The magnetization curve of the spin-½ Heisenberg double sawtooth chain

Each cell n ∈ ℤ has spins aₙ, bₙ and cₙ of length ½ (ħ = 1), and

H = H₀ − h Sᶻ_total, with H₀ = Σₙ [aₙ·bₙ + aₙ·cₙ + bₙ·aₙ₊₁ + cₙ·aₙ₊₁ + 0.75 aₙ·aₙ₊₁].

Bound M, the ground state's Sᶻ per cell, for h ≥ 0.

Bounds on energies, M and h are rounded outwards (lower ones down, upper ones up). Widths come from the printed bounds.

Let e(h) be the ground-state energy per cell. At h = 1.5, the translates of

K = a₁·b₁ + a₁·c₁ + b₁·a₂ + c₁·a₂ + 0.75 a₁·a₂ − 0.75 aᶻ₁ − 0.75 aᶻ₂ − 1.5 bᶻ₁ − 1.5 cᶻ₁

add up to H. The sectors of K begin at 3.4375 for total Sᶻ = −2 (1 state), 0.244 for −1 (4), −2.114 for 0 (6), −2.0625 for 1 (4) and −1.0625 for 2 (1). So e(1.5) ≥ −2.114.

Below, L ≤ e comes in the same way from clusters of up to ten spins, with the best added operator that cancels between translates. These are separate certificates, which are not printed, and L(1.5) = −2.07842 improves on the bound from K. A matrix-product state with ⟨H₀⟩ ≤ ε and magnetization m (both rounded safely) gives e ≤ U = ε − hm, rounded up. Reversing all spins shows that M ≥ 0 for h > 0. A ground state at h is a trial state at h′, so (h′ − h)M ≤ U(h) − L(h′), and the best h′ on each side gives the last column. A cluster certificate proves M = 1.5 for h > 3.501.

h | ε | m | U | L | proved M
0 | −1.32833 | 0.5 | −1.32833 | −1.32881 | within ±0.51
0.3 | −1.32833 | 0.5 | −1.47833 | −1.47849 | 0.4984 to 0.5001
0.6 | −1.32833 | 0.5 | −1.62833 | −1.62846 | 0.49946 to 0.50010
0.9 | −1.32833 | 0.5 | −1.77833 | −1.77844 | 0.49973 to 0.50015
1.2 | −1.32833 | 0.5 | −1.92833 | −1.92843 | 0.49982 to 0.50030
1.5 | −1.32833 | 0.5 | −2.07833 | −2.07842 | 0.49 to 0.61
1.8 | −0.7363 | 0.8426 | −2.2529 | −2.2587 | 0.58 to 0.99
2.1 | −0.437 | 1 | −2.537 | −2.548 | 0.927 to 1.027
2.4 | −0.437 | 1 | −2.837 | −2.848 | 0.963 to 1.047
2.7 | −0.437 | 1 | −3.137 | −3.153 | 0.98 to 1.10
3 | −0.1429 | 1.1028 | −3.4513 | −3.465 | 1.00 to 1.21
3.3 | 0.2628 | 1.2311 | −3.7998 | −3.813 | 1.11 to 1.38
3.6 | 1.1875 | 1.5 | −4.2125 | −4.2125 | 1.5

The trial energy −1.32833 − 0.5h exceeds L(0) by at most 0.00048 and L(1.5) by at most 0.00009, so 0.5 − 0.00048/h ≤ M ≤ 0.5 + 0.00009/(1.5 − h) in between. For 0.375 ≤ h ≤ 1.125, this keeps M within 0.4987 to 0.5003, where 1/2 is 1/3 of saturation. The trial state at h = 0 has, averaged over n, ⟨aᶻₙ⟩ = −0.258, ⟨bᶻₙ⟩ = 0.379, ⟨cᶻₙ⟩ = 0.379, ⟨aₙ·bₙ⟩ = −0.360, ⟨aₙ·cₙ⟩ = −0.360, ⟨bₙ·aₙ₊₁⟩ = −0.360, ⟨cₙ·aₙ₊₁⟩ = −0.360 and ⟨aₙ·aₙ₊₁⟩ = 0.148.

The trial energy −0.437 − h exceeds L(1.8) by at most 0.0217 and L(3) by at most 0.028, so 1 − 0.0217/(h − 1.8) ≤ M ≤ 1 + 0.028/(3 − h) in between. For 2.25 ≤ h ≤ 2.55, this keeps M within 0.95 to 1.07, where 1 is 2/3 of saturation. The trial state at h = 2.1 has, averaged over n, ⟨aᶻₙ⟩ = 0.057, ⟨bᶻₙ⟩ = 0.471, ⟨cᶻₙ⟩ = 0.471, ⟨aₙ·bₙ⟩ = −0.050, ⟨aₙ·cₙ⟩ = −0.050, ⟨bₙ·aₙ₊₁⟩ = −0.050, ⟨cₙ·aₙ₊₁⟩ = −0.050 and ⟨aₙ·aₙ₊₁⟩ = −0.317.

At h = 0.9, the rows 0.3 and 1.5 give (−1.47849 + 1.77833)/0.6 ≤ M ≤ (−1.77833 + 2.07842)/0.6. That interval depends on the cluster (a run of sites in the order a₁, b₁, c₁, a₂, …) as follows.

best of up to three clusters of each length, by the sum of both L | L(0.3) | L(1.5) | M(0.9) | width, as a part of saturation | time
a₁…a₂ | −1.828 | −2.114 | 0 to 0.56 | 37% | 0.04 s
a₁…b₂ | −1.697 | −2.104 | 0.13 to 0.55 | 28% | 0.06 s
a₁…c₂ | −1.492 | −2.093 | 0.477 to 0.525 | 3.2% | 0.09 s
a₁…a₃ | −1.4834 | −2.0804 | 0.491 to 0.504 | 0.87% | 0.1 s
a₁…b₃ | −1.4813 | −2.07927 | 0.4950 to 0.5016 | 0.44% | 0.3 s
a₁…c₃ | −1.47883 | −2.07869 | 0.4991 to 0.5006 | 0.10% | 1 s
first table (up to 10 spins) | −1.47849 | −2.07842 | 0.49973 to 0.50015 | 0.028% | 9 s

The rounded table can't prove an exactly flat plateau, but it limits how wide one can be. A state of magnetization M has ⟨H₀⟩ ≥ L + hM for every row of the first table. To be a ground state it must lie at or below every trial energy, which is possible only between the fields listed here for chosen values of M.

M | ⟨H₀⟩ ≥ | lowest h | highest h
0 | −1.32881 | 0 | (−1.32833 + 1.32881)/0.5 ≤ 0.01
1/2 | −1.32842 | 0 | (−0.7363 + 1.32842)/(0.8426 − 0.5) ≤ 1.73
1 | −0.448 | (−0.448 + 0.7363)/(1 − 0.8426) ≥ 1.83 | (−0.1429 + 0.448)/(1.1028 − 1) ≤ 2.97